Weighted clusters for the spin-1/2 ring-exchange model on the kagome lattice with bonds across the hexagons, J = (1, 1), K = 0.5

Spins 1/2 sit on the infinite kagome lattice with bonds across the hexagons. Its 2D cell has three sites (A1 to A3), and A2(0,1) is A2 shifted by (0,1) cells. Each cell's nine bonds form two symmetry classes:
class 1, J₁ = 1: A1–A2, A1–A2(0,1), A1–A3, A1–A3(−1,1), A2–A3, A2–A3(−1,0) (making a connected net)
class 2, J₂ = 1: A1–A1(1,0), A2–A2(1,−1), A3–A3(0,1) (diameters of the hexagons, making chains)
H = Σ J Sᵢ·Sⱼ + K Σ R counts each bond once, with K = 0.5 and ħ = 1. Each cell has a term R on the rings A1–A1(1,0)–A2(1,0)–A3, A1–A1(1,0)–A3(0,1)–A2(0,1), A1–A2–A2(−1,1)–A3(−1,1), A1–A2–A3(−1,0)–A3(−1,1), A1–A2(0,1)–A2(1,0)–A3 and A1–A2(0,1)–A3(0,1)–A3. It is the cyclic permutation of the four spins plus its inverse. Bound the ground-state energy per site, e.

Bounds are rounded outwards (lower ones down, upper ones up). Unless stated otherwise, gaps and percentages come from the printed numbers.

Let c₁, c₂ be the means of ⟨S·S⟩ over each class and r that of ⟨R⟩ over the rings. Then e = 2c₁ + c₂ + r. One bond has S·S = −3/4, 1/4 at total spin 0, 1, with levels −0.75, 0.25. R lies between −2 and 2. Term by term, e ≥ −3 × 0.75 − 2 × 1 = −4.2500.

Any state bounds e from above. These repeat a unit along the given cell vectors, perhaps with commuting or disjoint gates on top, so that interval arithmetic can evaluate them on the infinite lattice.
optimized unit | repeated by | e ≤
twelve unentangled spins | (2,0) (0,2) | −0.5 + 10⁻⁶
one 16-site and one 8-site cluster | (2,0) (2,−4) | −0.7472
one 12-site cluster joined by three 4-site gates | (2,0) (0,2) | −0.8191

For Anderson's cluster bound, spread one cell's total couplings, 6 for c₁, 3 for c₂ and 3 for r, over the matching terms in a cluster, to make an operator W. Averaged over its symmetry copies, ⟨W⟩ = 3e in the ground state, so e ≥ λ/3 for its lowest eigenvalue λ. The weights can be tuned, and other terms added with weights that cancel over equivalent places, since neither changes that average. These are six of 47 clusters tried with tuned weights, each the best trade-off of bound and simplicity in its size range, except V, picked as a weaker contrast:
I, a square with two of its twelve neighbours: A1, A3, A3(0,1), A1(1,0), A2(1,0), A2(0,1)
II, A1 with five of its six neighbours and two further sites: A1, A2, A3, A2(0,1), A3(−1,1), A1(−1,0), A2(−1,1), A3(−1,0)
III, A1 with its six neighbours and four further sites: A1, A1(1,0), A1(−1,0), A2, A3, A2(0,1), A3(−1,1), A2(1,0), A3(−1,0), A3(0,1), A2(−1,1)
IV, a class-1 triangle with ten of its twelve neighbours: A1, A2, A3, A2(1,0), A2(0,1), A1(1,−1), A3(−1,1), A1(0,−1), A3(−1,0), A2(1,−1), A2(−1,1), A1(−1,0), A3(0,−1)
V, A1 with four of its six neighbours and eight further sites: A1, A2, A3, A2(0,1), A3(−1,1), A2(1,0), A3(−1,0), A3(0,1), A2(−1,1), A1(0,1), A1(0,−1), A1(1,−1), A1(−1,1)
VI, A1 with its six neighbours and eight further sites: A1, A1(1,0), A1(−1,0), A2, A3, A2(0,1), A3(−1,1), A2(1,0), A3(−1,0), A3(0,1), A2(−1,1), A1(0,1), A1(0,−1), A1(1,−1), A1(−1,1)

The table has certified lower bounds on e, with the number of free weights in brackets. The gap is from a row's best bound to the best trial state's energy, relative to 1.0691, that state's depth below the infinite-temperature energy 0.25.
cluster | sites | bonds by class | equal weights | tuned weights | added pair terms | added four-site terms | gap | seconds
I | 6 | 6+3 | −1.3287 | none free | none free | none free | 48% | <0.1
II | 8 | 10+3 | −1.3610 | −1.2699 (7) | −1.2655 (13) | −1.2590 (63) | 41% | 0.5
III | 11 | 14+6 | −1.2157 | −1.1338 (6) | −1.1288 (11) | −1.1037 (58) | 27% | 2
IV | 13 | 18+7 | −1.2481 | −1.1273 (18) | −1.1210 (39) | not run | 28% | 3
V | 13 | 18+6 | −1.7227 | −1.5988 (6) | −1.4967 (15) | not run | 63% | 2
VI | 15 | 22+8 | −1.2888 | −1.1251 (10) | −1.1182 (24) | not run | 28% | 16
On III, tuned weights close 21% of the gap from −1.2157, added pair terms 1.3% and added four-site terms 6.3%. The 11 sites of III beat the 13 of V by 0.393.

Number the sites of III from 1 to 11. Each row's terms share its weight evenly.
for | terms | equal weight | mean in a ground state of that W | tuned weight
c₁ | 1–4, 1–5, 1–6, 1–7 | 12/7 | −0.007 | 4.28
c₁ | 2–8, 2–10, 3–9, 3–11 | 12/7 | −0.004 | 0.36
c₁ | 4–5, 6–7 | 6/7 | −0.116 | 0.6
c₁ | 4–9, 5–8, 6–10, 7–11 | 12/7 | −0.258 | 0.76
c₂ | 1–2, 1–3 | 1 | −0.401 | 2.02
c₂ | 4–11, 5–10, 6–8, 7–9 | 2 | −0.562 | 0.98
r | 1–2–8–5, 1–2–10–6, 3–1–4–9, 3–1–7–11 | 1 | −0.479 | 1.17
r | 1–4–9–7, 1–4–11–7, 1–6–8–5, 1–6–10–5 | 1 | −0.531 | 1.19
r | 2–8–5–10, 2–8–6–10, 3–11–4–9, 3–11–7–9 | 1 | −0.549 | 0.64
Equal weights let c₁ be −0.258 on 4–9 but −0.004 on the equivalent 2–8. Tuning gives these two terms the weights 0.19 and 0.090, and both means become −0.179 in a mixture of the tuned W's lowest states. For total Sᶻ = 1/2, 3/2, 5/2, 7/2, 9/2, W's lowest levels are −3.4012, −3.4004, −3.2768, −3.0272, −1.2624, and no other sector goes below the least of them. With these rounded weights, interval Cholesky factorization proves W ≥ −3.4013, so e ≥ −1.1338.

That optimum still tells apart operators that the lattice makes equivalent. Added terms equalize the sets (a), (b) and (c) in turn.
set | added terms | mean just before its turn | weight
(a) | S·S on 4–6, 5–7 | −0.078 | −0.13
(a) | S·S on 4–8, 5–9, 6–11, 7–10 | 0.003 | 0.13
(b) | S·S on 1–8, 1–9, 1–10, 1–11 | 0.097 | −0.01
(b) | S·S on 2–5, 2–6, 3–4, 3–7 | 0.102 | 0.37
(b) | S·S on 4–7, 5–6 | 0.072 | −0.3
(b) | S·S on 8–10, 9–11 | 0.086 | −0.06
(c) | S·S on 2–4, 2–7, 3–5, 3–6 | −0.011 | 0.15
(c) | S·S on 4–10, 5–11, 6–9, 7–8 | −0.032 | −0.15
The nine earlier weights are now 4.04, 0.51, 0.73, 0.72, 2.05, 0.95, 1.19, 1.08, 0.73. With this rounding, W ≥ −3.3871, so e ≥ −1.1291, a gain of 0.0047. With unrounded weights, the three steps bring 59%, 30% and 11% of the gain. The table's −1.1288 comes from a separate certificate, with the weights tuned to seven decimals.

The best lower bound is the table's entry for III with added four-site terms, whose certificate isn't printed. So −1.1037 ≤ e ≤ −0.8191, which is 0.3191 to 0.6037 below the unentangled state's −0.5. Diagonalizing 18 sites with periods (3,−3) (1,1) gives an uncertified −1.0363.
uncertified mean | optimum of cluster III | best trial state | difference × coefficient in e
c₁ | −0.1908 | −0.1490 | 0.0836
c₂ | −0.1837 | −0.1350 | 0.0487
r | −0.5383 | −0.3861 | 0.1522
The last column adds up to 0.2845, which differs from cluster III's gap of 0.2846 owing to rounding.

Retuning cluster IV, without added terms, at other values of K gives these bounds, beside its uncertified means:
K | e ≥ | c₁ | c₂ | r
−0.1 | −0.8056 | −0.19 | −0.38 | 0.24
0.1 | −0.8035 | −0.18 | −0.41 | −0.20
0.3 | −0.9346 | −0.17 | −0.34 | −0.42
0.7 | −1.3610 | −0.17 | −0.11 | −0.64
0.9 | −1.6301 | −0.17 | −0.04 | −0.69
1.3 | −2.1969 | −0.17 | 0.01 | −0.72
Used as a trial state at another K, the original ground state has energy e + (2r)(K − 0.5), which can't be below that row's bound. Since e ≤ −0.8191, K = 1.3 gives r ≥ (−2.1969 + 0.8191)/1.6 ≥ −0.862 and K = 0.1 gives r ≤ (−0.8035 + 0.8191)/(−0.8) ≤ −0.019.